Diamagnetism and the Landau bound combined

(a) A particle in the plane has H = Π² + V, where Π = p − A and ħ = 2m = 1. The field curl A is B = 4r² + 1, and V = 2r⁴. Enclose its lowest energy E₀ over all angular momenta.
(b) As in (a), with V = 3r⁴.
(c) As in (a), with V = 4r⁴.

Bounds are rounded outwards (lower ones down, upper ones up). Gaps and percentages come from the rounded numbers as printed.

(a) As [Π₁, Π₂] = iB, Π² − B is a square. By the diamagnetic inequality also Π² ≥ div W − W² for any radial field W, with div W = W′ + W/r. Mixing them in shares θ and 1 − θ gives H ≥ U = V + θB + (1 − θ)(div W − W²).

θ = 1 has U = 2r⁴ + 4r² + 1, and so E₀ ≥ 1.

θ = 0 with W = r²/3 + 4r/3 has
  U = 2r⁴ + (−r⁴/9 − 8r³/9 − 16r²/9 + r + 8/3) = 17r⁴/9 − 8r³/9 − 16r²/9 + r + 8/3
  U − 21/8 = 17r⁴/9 − 8r³/9 − 16r²/9 + r + 1/24 = (r − 3/4)²(17r²/9 + 35r/18 + 2/27) + r²/432 + 5r/288 ≥ 0
so E₀ ≥ 21/8 = 2.625.

θ = 1/3 with W = r²/2 + 2r has
  U = 2r⁴ + (1/3)(4r² + 1) + (2/3)(−r⁴/4 − 2r³ − 4r² + 3r/2 + 4) = 11r⁴/6 − 4r³/3 − 4r²/3 + r + 3
  U − 3 = 11r⁴/6 − 4r³/3 − 4r²/3 + r = r(r − 3/4)²(11r/6 + 5/12) + r(r − 7/8)² + r²/96 ≥ 0
so E₀ ≥ 3.

Upper bound. Take A azimuthal, of size r³ + r/2. Radial states see the potential r⁶ + 3r⁴ + r²/4. Take ψ = (1 + r²)φ with φ = e^(−2r²), so that ψ′/φ = −4r³ − 2r. Averaging over the normalized φ², ⟨rⁿ⁺²⟩/⟨rⁿ⟩ = (n + 2)/8, so ⟨r²⟩ = 1/4, ⟨r⁴⟩ = 1/8, ⟨r⁶⟩ = 3/32, ⟨r⁸⟩ = 3/32 and ⟨r¹⁰⟩ = 15/128. Then
  norm = ⟨r⁴ + 2r² + 1⟩ = 1/8 + 1/2 + 1 = 13/8
  kinetic = ⟨16r⁶ + 16r⁴ + 4r²⟩ = 3/2 + 2 + 1 = 9/2
  potential = ⟨r¹⁰ + 5r⁸ + 29r⁶/4 + 7r⁴/2 + r²/4⟩ = 15/128 + 15/32 + 87/128 + 7/16 + 1/16 = 113/64
and E₀ ≤ (9/2 + 113/64)/(13/8) = 401/104 < 3.856.

So 3.000 ≤ E₀ ≤ 3.856, a gap of 26% of ⟨Π²⟩ (3.27). Numerically (uncertified) E₀ ≈ 3.8293. On the same scale the lower bounds 1.000, 2.625 and 3.000 miss it by 87%, 37% and 25%, and the upper by 0.82%.

(b) θ = 1 has U = 3r⁴ + 4r² + 1, and so E₀ ≥ 1.

θ = 0 with W = 3r²/5 + 8r/5 has
  U = 3r⁴ + (−9r⁴/25 − 48r³/25 − 64r²/25 + 9r/5 + 16/5) = 66r⁴/25 − 48r³/25 − 64r²/25 + 9r/5 + 16/5
  U − 123/40 = 66r⁴/25 − 48r³/25 − 64r²/25 + 9r/5 + 1/8 = (r − 7/8)²(66r²/25 + 27r/10 + 199/2080) + (5/104)(r − 83/80)² ≥ 0
so E₀ ≥ 123/40 > 3.07.

θ = 1/4 with W = r²/2 + 2r has
  U = 3r⁴ + (1/4)(4r² + 1) + (3/4)(−r⁴/4 − 2r³ − 4r² + 3r/2 + 4) = 45r⁴/16 − 3r³/2 − 2r² + 9r/8 + 13/4
  U − 1619/512 = 45r⁴/16 − 3r³/2 − 2r² + 9r/8 + 45/512 = (r − 3/4)²(45r²/16 + 87r/32 + 11/256) + (29/64)(r − 3/8)² ≥ 0
so E₀ ≥ 1619/512 > 3.16.

Upper bound. Take A azimuthal, of size r³ + r/2. Radial states see the potential r⁶ + 4r⁴ + r²/4. The state ψ = e^(−ar²/2) has ⟨rⁿ⁺²⟩/⟨rⁿ⟩ = (n + 2)/(2a), and kinetic energy a. So ⟨H⟩ = a + 6/a³ + 8/a² + 1/(4a), which has a minimum near a = 2.85, and a = 3 gives E₀ ≤ 3 + 2/9 + 8/9 + 1/12 = 151/36 < 4.20.

So 3.16 ≤ E₀ ≤ 4.20, a gap of 31% of ⟨Π²⟩ (3.35). Numerically (uncertified) E₀ ≈ 4.093. On the same scale the lower bounds 1.00, 3.07 and 3.16 miss it by 92%, 31% and 28%, and the upper by 3.2%.

(c) θ = 1 has U = 4r⁴ + 4r² + 1, and so E₀ ≥ 1.

θ = 0 with W = r²/2 + 7r/4 has
  U = 4r⁴ + (−r⁴/4 − 7r³/4 − 49r²/16 + 3r/2 + 7/2) = 15r⁴/4 − 7r³/4 − 49r²/16 + 3r/2 + 7/2
  U − 53/16 = 15r⁴/4 − 7r³/4 − 49r²/16 + 3r/2 + 3/16 = (r − 3/4)²(15r²/4 + 31r/8 + 101/832) + (27/52)(r − 23/48)² ≥ 0
so E₀ ≥ 53/16 > 3.31.

θ = 1/4 with W = 3r²/5 + 11r/5 has
  U = 4r⁴ + (1/4)(4r² + 1) + (3/4)(−9r⁴/25 − 66r³/25 − 121r²/25 + 9r/5 + 22/5) = 373r⁴/100 − 99r³/50 − 263r²/100 + 27r/20 + 71/20
  U − 27/8 = r(r − 3/4)²(373r/100 + 723/200) + (1111/1600)(r − 1/2)² + 7r/640 + 9/6400 ≥ 0
so E₀ ≥ 27/8 > 3.37.

Upper bound. Take A azimuthal, of size r³ + r/2. Radial states see the potential r⁶ + 5r⁴ + r²/4. The state ψ = e^(−ar²/2) has ⟨rⁿ⁺²⟩/⟨rⁿ⟩ = (n + 2)/(2a), and kinetic energy a. So ⟨H⟩ = a + 6/a³ + 10/a² + 1/(4a), which has a minimum near a = 2.99, and a = 3 gives E₀ ≤ 3 + 2/9 + 10/9 + 1/12 = 53/12 < 4.42.

So 3.37 ≤ E₀ ≤ 4.42, a gap of 31% of ⟨Π²⟩ (3.43). Numerically (uncertified) E₀ ≈ 4.328. On the same scale the lower bounds 1.00, 3.31 and 3.37 miss it by 97%, 30% and 28%, and the upper by 2.7%.